Building a superpotential for a sum of two powers in two dimensions, one function at a time

In the continuum in two dimensions, H = −∇² + V(r) (ħ = 1, mass ½), with V(r) = r^(5/2) + 4r. Bound the lowest level E with m = 0 and with |m| = 1 by factorizing H. Errors are relative to the kinetic energy.

Bounds are rounded outwards (lower ones down, upper ones up). Errors come from the printed numbers, unless stated otherwise; those marked "under" are worst cases, rounded up.

For m = 0 and any φ(r), let A = d/dr − 1/(2r) + φ. On reduced radial functions H = A†A + L, where L = V + φ′ + φ/r − φ², so E ≥ inf L (Barta), as A†A ≥ 0. If the solution of Au = 0 has a finite norm and energy, it gives the upper bound ⟨L⟩. Maximizing inf L is a convex problem. Of 34 candidate terms, each step adds the one that does best and can be rounded and proved in interval arithmetic, with near ties going to the shorter formula. A few of the others, picked by rank, are compared with it, using unrounded and uncertified optima. The tables give each step's bounds, L at a few radii, and the time to round and prove the lower bound. Errors are measured from the middle of the node count's interval.

1. Alone, r/√(1 + r²) leaves an error of 20%. Using r e^(−0.5r) instead would make it about the same, and using r/(4 + r²) instead would make it about the same. With φ = 2.3r/√(1 + r²), L = 4r + r^(5/2) + 4.6/√(1 + r²) − 5.29r²/(1 + r²) − 2.3r²/(1 + r²)^(3/2) ≥ 4.59, tightest at r ≈ 0 and 0.78. Here u = √r exp(−2.3√(1 + r²)).
2. Adding r removes 21% of the error. That gain would be 98% as large with r e^(−r²), 37% with √(1 + r) and under 1% with 1/r. With φ = 1.7r/√(1 + r²) + 0.64r, L = 1.28 + 4r − 0.4096r² + r^(5/2) + 3.4/√(1 + r²) − 2.176r²/√(1 + r²) − 2.89r²/(1 + r²) − 1.7r²/(1 + r²)^(3/2) ≥ 4.67, tightest at r ≈ 0 and 0.92. Here u = √r exp(−0.32r² − 1.7√(1 + r²)).
3. Adding r e^(−r) removes 99% of the error. That gain would be 95% as large with r/√(0.04 + r²), 84% with a constant and under 1% with 1/r. With φ = −0.52r/√(1 + r²) + 1.8024r + 1.2026r e^(−r), L = 3.6048 + 4r − 3.24864576r² + r^(5/2) − 1.04/√(1 + r²) + 1.874496r²/√(1 + r²) − 0.2704r²/(1 + r²) + 0.52r²/(1 + r²)^(3/2) + 2.4052e^(−r) − 1.2026r e^(−r) − 4.33513248r²e^(−r) + 1.250704r²e^(−r)/√(1 + r²) − 1.44624676r²e^(−2r) ≥ 4.97, tightest at r ≈ 0, 0.59 and 1.5.
4. Adding r/(0.25 + r²) removes 77% of the error. That gain would be 96% as large with √r. With φ = −0.563r/√(1 + r²) + 1.81r + 1.2875r e^(−r) − 0.01197r/(0.25 + r²), φ′ = −0.563/(1 + r²)^(3/2) + 1.81 + 1.2875(1 − r)e^(−r) + 0.04788(1 + 2r)(2r − 1)/(1 + 4r²)² and L ≥ 4.97322, tightest at r ≈ 0, 0.41 and 1.1.
5. Adding r e^(−2r) removes 82% of the error. That gain would be 85% as large with r/√(0.25 + r²). With φ = −0.37r/√(1 + r²) + 1.7647r + 0.98386r e^(−r) − 0.013r/(0.25 + r²) + 0.16045r e^(−2r), φ′ = −0.37/(1 + r²)^(3/2) + 1.7647 + 0.98386(1 − r)e^(−r) + 0.052(1 + 2r)(2r − 1)/(1 + 4r²)² + 0.16045(1 − 2r)e^(−2r) and L ≥ 4.974, tightest at r ≈ 0, 0.27, 0.64 and 1.3.

A validated node count gives 4.97416667 < E < 4.97416669, with a kinetic energy near 1.91.
step | lower | error | upper | error | L(0.05) | L(0.28) | L(0.59) | L(1) | L(2) | time
1 | 4.59 | 20% | 5.070 | 5.0% | 4.78 | 5.05 | 4.71 | 4.79 | 10.66 | 10 ms
2 | 4.67 | 16% | 4.9825 | 0.44% | 4.86 | 5.19 | 4.92 | 4.69 | 8.01 | 30 ms
3 | 4.97 | 0.22% | 4.9741685 | 0.000095% | 4.9839 | 4.9814 | 4.9700 | 4.9721 | 4.9749 | 50 ms
4 | 4.97322 | 0.050% | 4.97416713 | 0.000024% | 4.97697 | 4.97379 | 4.97370 | 4.97341 | 5.0077 | 0.1 s
5 | 4.974 | 0.0087% | 4.974166689 | under 1×10⁻⁶% | 4.97596 | 4.97401 | 4.97402 | 4.97413 | 4.97853 | 0.1 s

Refitting without one term multiplies the final unrounded error by 14 (r/√(1 + r²)), 290 (r), 26 (r e^(−r)), 25 (r/(0.25 + r²)) and 5.9 (r e^(−2r)).

For |m| = 1, L = V + φ′ + 3φ/r − φ².

1. Alone, r e^(−0.2r) leaves an error of 5.7%. Using √r instead would make it 3.7 times as large, and using r/√(1 + r²) instead would make it 3.7 times as large. With φ = 2.15r e^(−0.2r), L = 4r + r^(5/2) + 8.6e^(−0.2r) − 0.43r e^(−0.2r) − 4.6225r²e^(−0.4r) ≥ 8.58, tightest at r ≈ 0 and 1.1.
2. Adding r/√(1 + r²) removes 20% of the error. That gain would be 63% as large with r e^(−r²). With φ = 2.5r e^(−0.2r) − 0.34r/√(1 + r²), L = 4r + r^(5/2) + 10e^(−0.2r) − 0.5r e^(−0.2r) − 1.36/√(1 + r²) − 6.25r²e^(−0.4r) + 1.7r²e^(−0.2r)/√(1 + r²) − 0.1156r²/(1 + r²) + 0.34r²/(1 + r²)^(3/2) ≥ 8.62, tightest at r ≈ 0 and 1.2.
3. Adding r e^(−r²) removes 84% of the error. That gain would be 99% as large with r/(1 + r²). With φ = 5r e^(−0.2r) − 3.734r/√(1 + r²) + 0.955r e^(−r²), φ′ = (5 − r)e^(−0.2r) − 3.734/(1 + r²)^(3/2) + 0.955(1 − 2r²)e^(−r²) and L ≥ 8.756, tightest at r ≈ 1.1.

A validated node count gives 8.7824 < E < 8.7825, with a kinetic energy near 3.55.
step | lower | error | upper | error | L(0.2) | L(0.61) | L(0.97) | L(1.4) | L(2) | time
1 | 8.58 | 5.7% | u ∉ L² | – | 8.83 | 8.76 | 8.60 | 8.79 | 10.54 | 10 ms
2 | 8.62 | 4.6% | u ∉ L² | – | 8.84 | 8.85 | 8.69 | 8.68 | 9.92 | 30 ms
3 | 8.756 | 0.75% | u ∉ L² | – | 8.763 | 8.812 | 8.764 | 8.788 | 8.760 | 50 ms